A two-dimensional exciton moving across a magnetic field

An electron and a hole with mass ratio m_h/m_e = 1 have pseudomomentum K = 10 across a field B = 10, which puts their guiding centres K/B = 1 apart. In units with reduced mass and Coulomb coupling 1, their relative motion has H = ½p² + 12.5(x − 1)² + 12.5y² − 1/r. Enclose E, the lowest level with even parity under y → −y, in the 2D continuum.

Bounds, including intermediate ones, are rounded outwards (lower ones down, upper ones up). Gaps and percentages come from the printed numbers.

Expanded, H = H₀ − 1/r with H₀ = ½p² + 12.5r² − 25x + 12.5. Its normal modes have Ω = 5 along x; Ω = 5 along y. So its spectrum in the sector starts at E₀ = 5.

Dropping the harmonic terms leaves the Coulomb level n = 1/2, so E ≥ −2. Giving 0.335p² to the attraction puts its level n = 1/2 at −2/0.67. Then H₀ − 0.335p² starts at 5·√0.33 ≥ 2.872. Together, E ≥ −0.114. From above, the trial function e^(−λr) with n, abs(m) = 1/2, 0 has ⟨H⟩ = 0.5λ² − 2λ + 12.5 + 18.75/λ², and λ = 3.2 gives E ≤ 13.052.

To prove E ≥ ε, show that H − ε has no negative eigenvalue. For a share t of the kinetic energy, write H − ε = [t(p² + λ²)/2 − 1/r] + W. The bracket is diagonal in the Sturmians, which are Coulomb functions with the common exponent λ and ⟨1/r⟩ = 1. Its entries are tλn − 1, with n = radial nodes + |m| + ½, so only the first few are negative. If W ≥ 0, then W ≥ WP(PWP)⁻¹PW for any projector P (Aronszajn), and with P on a few Sturmians that leaves a finite matrix. For one function φ, with w = ⟨s, Wφ⟩ on each Sturmian s, the determinant changes sign, so that one negative eigenvalue is lifted, if ⟨φ, Wφ⟩ + Σw²/(tλn − 1) < 0. Sturmians left out of a table have w = 0.

Take t = 0.16, λ = 5 and ε = 2.5. Then H₀ − 0.08p² starts at 5·√0.84 ≥ 4.5825. That is at least ε + tλ²/2 = 4.5, so W ≥ 0. For the single Sturmian φ with n, abs(m) = 1/2, 0,
  Wφ = [2.1/r − 2.5 + 12.5r² − 25x]φ.
The table has each operator's element between s and φ at λ = 1. By scaling, w is their sum with the weights −2.5/5 = −0.5, 12.5/5³ = 0.1 and −25/5² = −1, plus 2.1 for s = φ.
s (n, abs(m)) | overlap | r² | x | w | tλn − 1 | w²/(tλn − 1)
1/2, 0 | 1/2 | 3/4 | 0 | 1.925 | −0.6 | −6.176
3/2, 0 | −1/2 | −9/4 | 0 | 0.02500 | 0.2 | 0.0031
3/2, 1 | 0 | 0 | 3/4 | −0.7500 | 0.2 | 2.813
5/2, 0 | 0 | 9/4 | 0 | 0.2250 | 1 | 0.05063
5/2, 1 | 0 | 0 | −√3/4 | 0.4330 | 1 | 0.1875
7/2, 0 | 0 | −3/4 | 0 | −0.07500 | 1.8 | 0.0031
The last column and ⟨φ, Wφ⟩ = 1.925 add up to −1.2 < 0. That lifts the bracket's only negative entry, so E ≥ 2.5.

Now P takes all Sturmians with n ≤ N. The upper bound is Rayleigh–Ritz's in the same shells, with its own λ, and both are checked in interval arithmetic.
N | functions | λ | t | lower | upper | gap/binding | seconds, given λ
1/2 | 1 | 5 | 0.16 | 2.5 | 13.1 | 9.4 | 0.01
3/2 | 3 | 4 | 0.134 | 3.58 | 7.9 | 3.8 | 0.02
5/2 | 6 | 4.5 | 0.097 | 3.76 | 5.6 | 1.6 | 0.01
9/2 | 15 | 4.5 | 0.09 | 3.858 | 4.16 | 0.27 | 0.02
13/2 | 28 | 4.5 | 0.08914 | 3.8694 | 3.908 | 0.034 | 0.03
19/2 | 55 | 5 | 0.07503 | 3.87088 | 3.8723 | 0.0013 | 0.04
27/2 | 105 | 8 | 0.03271 | 3.87082 | 3.870978 | 1.4e-4 | 0.1
39/2 | 210 | 12 | 0.01515 | 3.8709619 | 3.8709631 | 1.1e-6 | 0.4
λ and t are only roughly tuned in each row, so a row can do worse than an earlier bound. The binding energy obeys 1.1290369 ≤ E₀ − E ≤ 1.1290381, and relative gaps use its lower end. The earlier lower bounds fall short of the best upper one by 520% (free atom), 353% (shared kinetic energy) and 121% (one-function projection).

Keeping only the lowest angular momenta, at N = 27/2 and the same λ, with t searched afresh:
max abs(m) | its weight in ψ at N = 39/2 (uncertified) | lower | upper
0 | 0.2954 | 1.9 | 12.7
1 | 0.4164 | 3.20 | 7.4
2 | 0.1960 | 3.68 | 5.1
3 | 0.0682 | 3.841 | 4.24
4 | 0.0187 | 3.867 | 3.971

The best Ritz function's moments (uncertified), with the first trial's in brackets, are ⟨1/r⟩ ≈ 1.22 (6.40), ⟨x²⟩ ≈ 0.983 (0.0732), ⟨y²⟩ ≈ 0.0966 (0.0732) and ⟨x⟩ ≈ 0.934 (0).

Varying K/B, which leaves E₀ the same:
K/B | binding at least | at most
0.1 | 4.7397 | 4.7400
0.6 | 2.5664 | 2.5665
1 | 1.1290 | 1.1291
1.3 | 0.8072 | 0.8073

The sector's lowest level of H + gx is concave in g, and its slope is the mean ⟨x⟩. So the chords between lower bounds at ±g and E ≤ 3.8709631 enclose that mean.
g | lower at g | lower at −g | mean ≥ | ≤
8 | 9.5791751 | −5.0734017 | 0.71 | 1.12
0.8 | 4.6019741 | 3.1081393 | 0.913 | 0.954
0.07 | 3.9362099 | 3.8054705 | 0.9320 | 0.9357
The exciton's velocity is dE/dK = 2.5·(1 − ⟨x⟩), so 0.1607 ≤ dE/dK ≤ 0.1700, against 2.5 without the field.